A lower bound worked in full for the 2-hydroxyallyl radical (C₃H₅O) with its C1–C2–O–H3 dihedral at 100°, (3e, 3o)

The model geometry is planar Cs, with these bond lengths in Å: C1–C2 1.38; C2–O 1.37; C2–C3 1.38; C1–H1 1.07; C1–H2 1.07; O–H3 0.96; C3–H4 1.08; C3–H5 1.07. Angles: C3–C2–C1 123°, O–C2–C1 116°, H1–C1–C2 120°, H2–C1–C2 121°, H4–C3–C2 122°, H5–C3–C2 121°, H3–O–C2 110°. Dihedrals: C3–C2–C1–H1 180°, H4–C3–C2–C1 180°, H3–O–C2–C1 180°. From there the two halves turn rigidly about C2–O, until the dihedral C1–C2–O–H3 is 100°. H is the Coulomb Hamiltonian of 3 electrons in the 3 natural orbitals of a doublet CASSCF/6-31G solution, with 14 inner orbitals kept full.

Orbitals (main atomic weights):
1: π(C–C); C2 2p 46%, C3 2p 27%
2: nonbonding; C1 2p 50%, C3 2p 49%
3: π*(C–C); C2 2p 49%, C3 2p 24%

With E_pq = Σ_σ a†_pσ a_qσ, and leaving out the constant energy of the nuclei and inner orbitals, H = Σ h_pq E_pq + ½ Σ (pq|rs)(E_pq E_rs − δ_qr E_ps). The integrals below, rounded to whole millihartrees (mEh), define this finite model, whose lower bounds say nothing about the continuum. Those not related to them by permutation symmetry are zero.
h₁₁ = −1114, h₂₂ = −898, h₃₃ = −749, h₁₂ = 1, h₁₃ = −55, h₂₃ = −3
(11|11) = 401, (22|22) = 384, (33|33) = 433, (11|22) = 351, (11|33) = 409, (22|33) = 357
(12|12) = 101, (13|13) = 96, (23|23) = 96
(11|12) = −2, (11|13) = 49, (11|23) = 2, (12|13) = 2, (12|22) = 2, (12|23) = −94, (13|22) = −39, (13|23) = −1, (13|33) = 57, (22|23) = −2, (23|33) = 1

Enclose its lowest doublet energy E by a trial state and a certificate short enough to check.

Energy bounds are rounded outwards (lower ones down, upper ones up), and floors on eigenvalues and the certificate's constant are rounded down. Gaps come from the printed energies.

The determinant Φ with occupations |210⟩ has E₀ = 2h₁₁ + h₂₂ + (11|11) + 2(11|22) − (12|12) = −2124. These orthogonal functions have its spin:
E₂₁E₃₂Φ, with squared norm 2 and coupling to Φ −h₁₃ − (11|13) + 2(12|23) − (13|22) = −143
E₃₁²Φ/2, with coupling to Φ (13|13) = 96, lies −2h₁₁ + 2h₃₃ − (11|11) + (33|33) − 2(11|22) + 2(22|33) + (12|12) − (23|23) = 779 above it
On Φ and these, H − E₀ has the lower triangle [0; −143, 970; 96, 131, 779]. The coefficients 1, 0.16, −0.14 give E ≤ −2124 − 38.4084/1.0708 ≤ −2159.86. Full CI, which is numerically exact, gives E ≤ −2167.617, so the correlation energy E₀ − E is 43.617 mEh.

On 3 electrons, H is a sum over pairs of K = (h + h′)/2 + v, where h and h′ act on the pair's two electrons and v is their repulsion. A doublet has on average 1.5 singlet and 1.5 triplet pairs. Each costs at least K's lowest eigenvalue for its spin (the D condition). The normalized pair 11 has 2×(−1114)/2 + 401 = −713.0, and 12 has (−1114 − 898)/2 + 351 ± 101. Here are K's blocks, as rounded lower triangles, each with a floor on its eigenvalues that was proved by exact elimination.
Singlet 11, 12, 13, 22, 23, 33: [−713.0; −2.1, −554.0; 30.4, 2.5, −426.5; 101.0, 3.5, −132.9, −514.0; 2.8, −160.5, −0.5, −4.9, −370.5; 96.0, −1.4, 41.7, 96.0, −0.7, −316.0] ≥ −777.9
Triplet 12, 13, 23: [−756.0; −1.5, −618.5; −27.5, 1.5, −562.5] ≥ −759.9
So E ≥ −1.5×777.9 − 1.5×759.9 = −2306.7, a gap of 319% of the correlation energy.

Holes give the Q condition. The full shell has the Fock elements F₁₁ = −1114 + 401 + 2×351 − 101 + 2×409 − 96 = 610, F₂₂ = −898 + 384 + 2×351 − 101 + 2×357 − 96 = 705, F₃₃ = −749 + 433 + 2×409 − 96 + 2×357 − 96 = 1024, F₁₂ = 2, F₁₃ = 67 and F₂₃ = −2, and the energy tr(h + F) = −422. Its 3 holes have −F for h and the same repulsion, and form 1.5 singlet and 1.5 triplet pairs.
Singlet 11, 12, 13, 22, 23, 33: [−209.0; −4.2, −205.5; 21.9, 5.0, −312.0; 101.0, 1.4, −132.9, −321.0; 2.8, −166.5, −2.0, −1.4, −411.5; 96.0, −1.4, 33.2, 96.0, 2.8, −591.0] ≥ −644.8
Triplet 12, 13, 23: [−407.5; 1.0, −504.0; −21.5, 0, −603.5] ≥ −605.9
So E ≥ −422 − 1.5×644.8 − 1.5×605.9 ≥ −2298.1, a gap of 299%.

Subtracting squares first does better. Let γ_pq = ⟨E_pq⟩ and Γ_pq,rs = Σ_στ ⟨a†_pσ a†_qτ a_sτ a_rσ⟩ = Γ_qp,sr = Γ_rs,pq in a real state, so that ⟨H⟩ = Σ h_pq γ_pq + ½ Σ (pr|qs) Γ_pq,rs. ‖B‖² is ⟨B†B⟩ summed over any spin components, P†_pq = a†_p↑a†_q↓ + a†_q↑a†_p↓ (one term if p = q), and σ_pq = a†_p σ a_q with Pauli's matrices.
s₁ = ‖P†₁₂ − 0.31P†₂₃ + 0.01P†₁₃‖² = 2.1924 − 1.0001γ₁₁ − 1.0961γ₂₂ − 0.0962γ₃₃ + 0.0062γ₁₂ + 0.62γ₁₃ − 0.02γ₂₃ + Γ₁₂,₁₂ + Γ₁₂,₂₁ + 0.0001Γ₁₃,₁₃ + 0.0001Γ₁₃,₃₁ + 0.0961Γ₂₃,₂₃ + 0.0961Γ₂₃,₃₂ + 0.02Γ₁₂,₁₃ − 0.62Γ₁₂,₂₃ + 0.02Γ₁₂,₃₁ − 0.62Γ₁₂,₃₂ − 0.0062Γ₁₃,₂₃ − 0.0062Γ₁₃,₃₂
s₂ = ‖P†₂₂ + 0.79P†₁₁ + 0.15P†₃₃‖² = 1.6466 − 0.6241γ₁₁ − γ₂₂ − 0.0225γ₃₃ + 0.31205Γ₁₁,₁₁ + 0.5Γ₂₂,₂₂ + 0.01125Γ₃₃,₃₃ + 0.79Γ₁₁,₂₂ + 0.1185Γ₁₁,₃₃ + 0.15Γ₂₂,₃₃
s₃ = ‖σ₁₃ + 0.17σ₂₂ − 0.16σ₃₁ − 0.05σ₂₃‖² = 0.0768γ₁₁ + 0.0867γ₂₂ + 3.0075γ₃₃ − 0.051γ₂₃ − 2.0512Γ₁₃,₁₃ − 1.0256Γ₁₃,₃₁ − 0.0867Γ₂₂,₂₂ − 0.005Γ₂₃,₂₃ − 0.0025Γ₂₃,₃₂ + 0.96Γ₁₁,₃₃ − 0.5712Γ₁₂,₂₃ − 0.2856Γ₁₂,₃₂ − 0.048Γ₁₂,₃₃ + 0.2Γ₁₃,₂₃ + 0.1Γ₁₃,₃₂ + 0.051Γ₂₂,₂₃
s₄ = ‖P†₁₃ + 0.04P†₂₃‖² = 2.0032 − γ₁₁ − 0.0016γ₂₂ − 1.0016γ₃₃ − 0.08γ₁₂ + Γ₁₃,₁₃ + Γ₁₃,₃₁ + 0.0016Γ₂₃,₂₃ + 0.0016Γ₂₃,₃₂ + 0.08Γ₁₃,₂₃ + 0.08Γ₁₃,₃₂
s₅ = ‖P†₁₁ − 0.82P†₂₂ + 0.18P†₃₃‖² = 1.7048 − γ₁₁ − 0.6724γ₂₂ − 0.0324γ₃₃ + 0.5Γ₁₁,₁₁ + 0.3362Γ₂₂,₂₂ + 0.0162Γ₃₃,₃₃ − 0.82Γ₁₁,₂₂ + 0.18Γ₁₁,₃₃ − 0.1476Γ₂₂,₃₃

In ⟨H⟩ − 126.9s₁ − 141.1s₂ − 54s₃ − 57.5s₄ − 29.1s₅, these coefficients change:
constant: −2.1924×126.9 − 1.6466×141.1 − 2.0032×57.5 − 1.7048×29.1 ≥ −675.35
γ₁₁: −1114 + 1.0001×126.9 + 0.6241×141.1 − 0.0768×54 + 57.5 + 29.1 ≈ −816.57
γ₂₂: −898 + 1.0961×126.9 + 141.1 − 0.0867×54 + 0.0016×57.5 + 0.6724×29.1 ≈ −602.83
γ₃₃: −749 + 0.0962×126.9 + 0.0225×141.1 − 3.0075×54 + 1.0016×57.5 + 0.0324×29.1 ≈ −837.49
γ₁₂: 2 − 0.0062×126.9 + 0.08×57.5 ≈ 5.81
γ₁₃: −110 − 0.62×126.9 ≈ −188.68
γ₂₃: −6 + 0.02×126.9 + 0.051×54 ≈ −0.71
Γ₁₁,₁₁: 200.5 − 0.31205×141.1 − 0.5×29.1 ≈ 141.92
Γ₁₂,₁₂: 351 − 126.9 = 224.1
Γ₁₂,₂₁: 101 − 126.9 = −25.9
Γ₁₃,₁₃: 409 − 0.0001×126.9 + 2.0512×54 − 57.5 ≈ 462.25
Γ₁₃,₃₁: 96 − 0.0001×126.9 + 1.0256×54 − 57.5 ≈ 93.87
Γ₂₂,₂₂: 192 − 0.5×141.1 + 0.0867×54 − 0.3362×29.1 ≈ 116.35
Γ₂₃,₂₃: 357 − 0.0961×126.9 + 0.005×54 − 0.0016×57.5 ≈ 344.98
Γ₂₃,₃₂: 96 − 0.0961×126.9 + 0.0025×54 − 0.0016×57.5 ≈ 83.85
Γ₃₃,₃₃: 216.5 − 0.01125×141.1 − 0.0162×29.1 ≈ 214.44
Γ₁₁,₂₂: 101 − 0.79×141.1 + 0.82×29.1 ≈ 13.39
Γ₁₁,₃₃: 96 − 0.1185×141.1 − 0.96×54 − 0.18×29.1 ≈ 22.2
Γ₁₂,₁₃: 4 − 0.02×126.9 ≈ 1.46
Γ₁₂,₂₃: −188 + 0.62×126.9 + 0.5712×54 ≈ −78.48
Γ₁₂,₃₁: 4 − 0.02×126.9 ≈ 1.46
Γ₁₂,₃₂: −78 + 0.62×126.9 + 0.2856×54 ≈ 16.1
Γ₁₂,₃₃: −2 + 0.048×54 ≈ 0.59
Γ₁₃,₂₃: 0.0062×126.9 − 0.2×54 − 0.08×57.5 ≈ −14.61
Γ₁₃,₃₂: −2 + 0.0062×126.9 − 0.1×54 − 0.08×57.5 ≈ −11.21
Γ₂₂,₂₃: −4 − 0.051×54 ≈ −6.75
Γ₂₂,₃₃: 96 − 0.15×141.1 + 0.1476×29.1 ≈ 79.13
Sharing each, unrounded, among its equal moments gives new integrals, and a new K.
Singlet 11, 12, 13, 22, 23, 33: [−532.73; −0.77, −511.50; 2.59, 1.29, −270.91; 13.39, 4.88, −132.94, −370.13; 2.83, −78.36, −11.46, −5.03, −291.33; 22.20, 0.42, 13.90, 79.13, 1.16, −408.61] ≥ −536.62
Triplet 12, 13, 23: [−459.70; −0.18, −458.65; −0.12, −0.25, −459.02] ≥ −459.77
So E ≥ −675.35 − 1.5×536.62 − 1.5×459.77 ≥ −2169.94, a gap of 5.3%, and with the short trial state −2169.94 ≤ E ≤ −2159.86.

What each square buys, with the weights optimized afresh each time:
square | E ≥ with those up to it | E ≥ with all but it
s₁ | −2216.7 | −2268.2
s₂ | −2178.8 | −2215.5
s₃ | −2172.9 | −2173.9
s₄ | −2171.6 | −2172.9
s₅ | −2170.0 | −2171.6

A semidefinite program over all squares of aa, a†a† and a†a (DQG) certifies −2169.434 (a gap of 4.2%, in 0.01 s). Adding T1 and T2′, the sums of two squares of cubic operators whose three-electron terms cancel, gives −2167.618 (exact but for rounding).